Where the heavier nuclei go in HeH₅⁶⁺ as a piece of the diamond lattice

Sites 1–6 are fixed at (0,1,3), (1,0,2), (1,2,0), (2,1,1), (3,2,2) and (4,3,1), in units of 1.4/√3. Arrangement I has He on 1; II has He on 2; III has He on 3; IV has He on 4; V has He on 5; VI has He on 6. The other sites hold protons. An electron in ℝ³ has H = −½Δ − Σ Zᵢ/rᵢ in atomic units, Zᵢ being the 6 charges and rᵢ its distances to them. How do I, II, III, IV, V and VI rank by the ground energy E, and by E + U with the nuclear repulsion U?

Bounds are rounded outwards (lower ones down, upper ones up). Differences and the percentage come from the printed bounds.

First, each one's point group, its repulsion, and the upper bound from an atomic orbital exp(−Zᵢrᵢ) on the best site:
I (C₁): U = 6/1.4 + 6/√(15.68/3) + 5/√(21.56/3) + 1/√(37.24/3) + 2/√15.68 is in [9.564189, 9.564190]. Site 1 feels the potential 1/1.4 + 1/2.29 + 2/2.68 + 1/3.96 ≈ 2.15, and gives E ≤ −4.13.
II (C₁): U = 7/1.4 + 7/√(15.68/3) + 3/√(21.56/3) + 2/√(37.24/3) + 1/√15.68 is in [10.001127, 10.001128]. Site 2 feels the potential 2/1.4 + 2/2.29 + 1/3.52 ≈ 2.59, and gives E ≤ −4.56.
III (C₁): U = 6/1.4 + 7/√(15.68/3) + 5/√(21.56/3) + 1/√(37.24/3) + 1/√15.68 is in [9.749060, 9.749061]. Site 3 feels the potential 1/1.4 + 2/2.29 + 2/2.68 ≈ 2.33, and gives E ≤ −4.32.
IV (C₁): U = 8/1.4 + 7/√(15.68/3) + 3/√(21.56/3) + 1/√(37.24/3) + 1/√15.68 is in [10.431585, 10.431586]. Site 4 feels the potential 3/1.4 + 2/2.29 ≈ 3.02, and gives E ≤ −4.98.
V (C₁): U = 7/1.4 + 7/√(15.68/3) + 4/√(21.56/3) + 1/√(37.24/3) + 1/√15.68 is in [10.090322, 10.090323]. Site 5 feels the potential 2/1.4 + 2/2.29 + 1/2.68 ≈ 2.68, and gives E ≤ −4.65.
VI (C₁): U = 6/1.4 + 6/√(15.68/3) + 4/√(21.56/3) + 2/√(37.24/3) + 2/√15.68 is in [9.474994, 9.474995]. Site 6 feels the potential 1/1.4 + 1/2.29 + 1/2.68 + 1/3.52 + 1/3.96 ≈ 2.06, and gives E ≤ −4.05.

By Lieb's monotonicity theorem, E can't fall if none of the 15 distances shrinks. No matching of equal nuclei does that for any two of I, II, III, IV, V and VI.

Write E = −k²/2. Relative to −½Δ + k²/2, each k/rᵢ has the eigenvalue 1/n on the nth shell of Sturmians (hydrogen orbitals with exponent k) about its site. Raising these to 1/(N+1) past shell N can only strengthen the attraction, and dropping them only weaken it, so finite matrices enclose E (Birman–Schwinger). The table has these enclosures, and how many of the 15 pairs they order.
N | I | II | III | IV | V | VI | by E | by E+U | time
2 | [−6.75, −2.78] | [−6.78, −3.03] | [−6.75, −2.87] | [−6.80, −3.23] | [−6.78, −3.03] | [−6.75, −2.73] | 0 | 0 | 0.3 s
4 | [−4.84, −3.84] | [−5.10, −4.18] | [−4.90, −4.05] | [−5.31, −4.54] | [−5.10, −4.25] | [−4.82, −3.77] | 0 | 0 | 0.5 s
6 | [−4.48, −4.15] | [−4.83, −4.52] | [−4.63, −4.40] | [−5.13, −4.93] | [−4.87, −4.63] | [−4.42, −4.09] | 9 | 0 | 1.8 s
8 | [−4.39, −4.25] | [−4.76, −4.63] | [−4.58, −4.47] | [−5.086, −4.999] | [−4.82, −4.70] | [−4.33, −4.18] | 13 | 3 | 7.8 s

N = 8 leaves open I/VI, II/V in E, and I/II, I/III, I/V, I/VI, II/III, II/IV, II/V, II/VI, III/V, III/VI, IV/V, V/VI in E + U. The ground state is invariant under its point group, and the same shells give a floor ρ under the second invariant level. So an invariant Gaussian trial function with variance σ² has Temple's E ≥ ⟨H⟩ − σ²/(ρ − ⟨H⟩).
I: 678 functions (44 s) give E ≤ ⟨H⟩ ≤ −4.332351 and σ² ≤ 9.62×10⁻⁵; with ρ = −3.82, E(I) ≥ −4.332351 − 9.62×10⁻⁵/0.512351 ≥ −4.33254.
II: 678 functions (42 s) give E ≤ ⟨H⟩ ≤ −4.710392 and σ² ≤ 0.000116; with ρ = −3.77, E(II) ≥ −4.710392 − 0.000116/0.940392 ≥ −4.71052.
III: 678 functions (44 s) give E ≤ ⟨H⟩ ≤ −4.529916 and σ² ≤ 9.55×10⁻⁵; with ρ = −3.73, E(III) ≥ −4.529916 − 9.55×10⁻⁵/0.799916 ≥ −4.53004.
IV: 678 functions (40 s) give E ≤ ⟨H⟩ ≤ −5.0520980 and σ² ≤ 0.000139; with ρ = −3.51, E(IV) ≥ −5.0520980 − 0.000139/1.542098 ≥ −5.052189.
V: 678 functions (37 s) give E ≤ ⟨H⟩ ≤ −4.771725 and σ² ≤ 0.000125; with ρ = −3.77, E(V) ≥ −4.771725 − 0.000125/1.001725 ≥ −4.77185.
VI: 678 functions (39 s) give E ≤ ⟨H⟩ ≤ −4.261045 and σ² ≤ 0.000106; with ρ = −3.82, E(VI) ≥ −4.261045 − 0.000106/0.441045 ≥ −4.26129.

With the best bounds above, the differences in E are V − IV in [0.28024, 0.28047], II − V in [0.06120, 0.06146], III − II in [0.18035, 0.18061], I − III in [0.19737, 0.19769] and VI − I in [0.07106, 0.07150]. So IV < V < II < III < I < VI. The widest enclosure is 0.031% of the least difference between IV and VI, 0.790808. The differences in E + U are III − VI in [0.00507, 0.00545], I − III in [0.01250, 0.01282], II − I in [0.05876, 0.05909], V − II in [0.02773, 0.02800] and IV − V in [0.06079, 0.06102]. So VI < III < I < II < V < IV. III beats I although its nuclei repel more.